Intermediate Hamiltonians for a Coulomb potential with core polarization

In the continuum in three dimensions, H = −½∇² + V(r) in atomic units, with V(r) = −1/r − 0.5/(r² + 1)². Bound the lowest level E with ℓ = 0 and with ℓ = 1, by splitting off a solvable Coulomb Hamiltonian H₀ and projecting the rest on N functions. Errors, in brackets, are relative to the binding energy.

Bounds are rounded outwards (lower ones down, upper ones up), and the Sturmians' κ and Z in the safe direction. Errors come from the printed numbers.

Write H = H₀ + W with W > 0. By Cauchy–Schwarz, W ≥ Σ|i⟩(B⁻¹)ᵢⱼ⟨j| for any N functions, where Bᵢⱼ = ⟨i|1/W|j⟩. Bazley takes H₀'s lowest eigenstates, so the levels are bounded below by those of an N×N matrix, but capped at the first level of H₀ that is left out. Ritz's upper bound uses ⟨i|W|j⟩ in place of B⁻¹. Integrals and eigenvalues are enclosed in interval arithmetic, and errors are measured from the middle of a validated node count's interval. The tables give that matrix's lowest eigenvalue, the cap, and the resulting bounds.

For ℓ = 0, −0.62207684 < E < −0.62207683, and the next level is between −0.13625 and −0.13624. The base potential −1.2/r leaves W = 0.2/r − 0.5/(1 + r²)². H₀'s levels begin −0.72, −0.18 and −0.08, and its first two reduced radial functions are r e^(−6r/5) and (1 − 3r/5)r e^(−3r/5). In the first, ⟨1/W⟩ ≈ 12.72338, whose inverse 0.0785955 replaces ⟨W⟩ ≈ 0.0994990. For N = 2, with normalized functions, B ≈ [[12.72338, −0.9762715], [−0.9762715, 26.01207]] and B⁻¹ ≈ [[0.0788225, 0.00295832], [0.00295832, 0.0385547]].
N | matrix's lowest | cap | lower | Ritz | lower, next level
1 | −0.6414 | −0.18 | −0.642 (3.2%) | −0.6205 (0.25%) | −0.180 (32%)
2 | −0.6412 | −0.08 | −0.642 (3.2%) | −0.6207 (0.22%) | −0.1415 (3.9%)
3 | −0.6412 | −0.045 | −0.642 (3.2%) | −0.6207 (0.22%) | −0.1404 (3.0%)
4 | −0.6411 | −0.0288 | −0.642 (3.2%) | −0.6208 (0.21%) | −0.1400 (2.8%)
6 | −0.6411 | −18/1225 | −0.642 (3.2%) | −0.6208 (0.21%) | −0.1398 (2.6%)

Bound Coulomb states are not complete, but the Sturmians Sₙ, which are r e^(−κr) times Laguerre polynomials orthonormal in the weight 1/r, are. With a base −Z/r, they make H₀ + ½κ² diagonal, with entries κ(n + 1) − Z for n = 0, 1, …. Projecting W on Sₙ/r then proves E ≥ −½κ² if that diagonal plus B⁻¹ is positive, and no omitted entry is negative. Any Z ≥ 1.2 keeps W positive, and Z is taken about as large as the omitted entries allow. The Ritz column uses its own κ, at which −½κ² is its result. For N = 1, κ = 1.11621 and Z = 2.2 give the entries −1.08379 and 0.03242, and B⁻¹ ≈ 1.0837921 lifts the first to 2.1×10⁻⁶. For N = 2, κ = 1.11566 and Z = 3.3 give the entries −2.18434, −1.06868 and 0.04698. Then B ≈ [[0.457741065, 0.00551823442], [0.00551823442, 0.446271155]], and the sum [[0.00062693, −0.027018], [−0.027018, 1.1724]] has determinant 5.0×10⁻⁶.
N | κ | Z | lower | Sturmian Ritz | time
1 | 1.11621 | 2.2 | −0.62297 (0.14%) | −0.6210 (0.17%) | 0.2 s
2 | 1.11566 | 3.3 | −0.62235 (0.044%) | −0.62173 (0.056%) | 0.5 s
3 | 1.115491 | 4.4 | −0.622161 (0.014%) | −0.62179 (0.046%) | 0.9 s
4 | 1.115438 | 5.5 | −0.622101 (0.0039%) | −0.62192 (0.025%) | 1.3 s
6 | 1.1154176 | 7.8 | −0.6220783 (0.00024%) | −0.622058 (0.0030%) | 2.2 s
From below, one Sturmian beats the best result with six bound states.

For ℓ = 1, −0.130553829 < E < −0.130553827, and the next level is between −0.05713 and −0.05712. With the base −1.2/r, H₀'s levels begin −0.18, −0.08 and −0.045, and its first two reduced radial functions are r²e^(−3r/5) and (1 − r/5)r²e^(−2r/5). In the first, ⟨1/W⟩ ≈ 22.01237, whose inverse 0.0454290 replaces ⟨W⟩ ≈ 0.0516355. For N = 2, with normalized functions, B ≈ [[22.01237, −6.924370], [−6.924370, 52.43446]] and B⁻¹ ≈ [[0.0473980, 0.00625926], [0.00625926, 0.0198980]].
N | matrix's lowest | cap | lower | Ritz | lower, next level
1 | −0.13457 | −0.08 | −0.1346 (3.1%) | −0.1283 (1.7%) | −0.0800 (40%)
2 | −0.13314 | −0.045 | −0.1332 (2.0%) | −0.12984 (0.55%) | −0.0596 (4.3%)
3 | −0.13274 | −0.0288 | −0.1328 (1.7%) | −0.13006 (0.38%) | −0.0589 (3.1%)
4 | −0.13257 | −0.02 | −0.1326 (1.6%) | −0.13013 (0.32%) | −0.0587 (2.8%)
6 | −0.13243 | −9/800 | −0.1325 (1.5%) | −0.13019 (0.28%) | −0.0585 (2.4%)

The deeper base −4/r, tuned for N = 6, has the levels −2, −8/9 and −0.5. In its lowest state, ⟨1/W⟩ ≈ 0.428646, whose inverse 2.33293 replaces ⟨W⟩ ≈ 2.88123. For N = 2, with normalized functions, B ≈ [[0.4286459, −0.1459841], [−0.1459841, 1.047134]] and B⁻¹ ≈ [[2.44922, 0.341453], [0.341453, 1.00259]].
N | matrix's lowest | cap | lower | Ritz | lower, next level
1 | 0.3329 | −8/9 | −0.889 (581%) | 0.89 (782%) | −0.889 (1460%)
2 | −0.0990 | −0.5 | −0.500 (283%) | −0.080 (39%) | −0.500 (775%)
3 | −0.129821 | −0.32 | −0.320 (145%) | −0.1278 (2.1%) | −0.320 (460%)
4 | −0.130929 | −2/9 | −0.223 (71%) | −0.13014 (0.32%) | −0.223 (290%)
6 | −0.130933 | −1/8 | −0.13094 (0.30%) | −0.13014 (0.32%) | −0.1250 (119%)
The cap sets the lower bound on E at N = 1, 2, 3 and 4.

With Sturmians, the entries are κ(n + 2) − Z. For N = 1, κ = 0.5114 and Z = 1.53 give the entries −0.5072 and 0.0042, and B⁻¹ ≈ 0.5072033 lifts the first to 3.3×10⁻⁶. For N = 2, κ = 0.511057 and Z = 2.04 give the entries −1.017886, −0.506829 and 0.004228. Then B ≈ [[0.98202925, 0.019807052], [0.019807052, 0.98761072]], and the sum [[0.00082569, −0.020431], [−0.020431, 0.50613]] has determinant 4.8×10⁻⁷.
N | κ | Z | lower | Sturmian Ritz | time
1 | 0.5114 | 1.53 | −0.13077 (0.17%) | −0.13023 (0.25%) | 0.2 s
2 | 0.511057 | 2.04 | −0.130590 (0.028%) | −0.13043 (0.095%) | 0.6 s
3 | 0.511008 | 2.5 | −0.130565 (0.0086%) | −0.130512 (0.032%) | 1.0 s
4 | 0.5109936 | 3 | −0.1305573 (0.0027%) | −0.130539 (0.011%) | 1.4 s
6 | 0.5109886 | 4 | −0.13055468 (0.00065%) | −0.1305521 (0.0013%) | 2.6 s
From below, one Sturmian beats the best result with six bound states.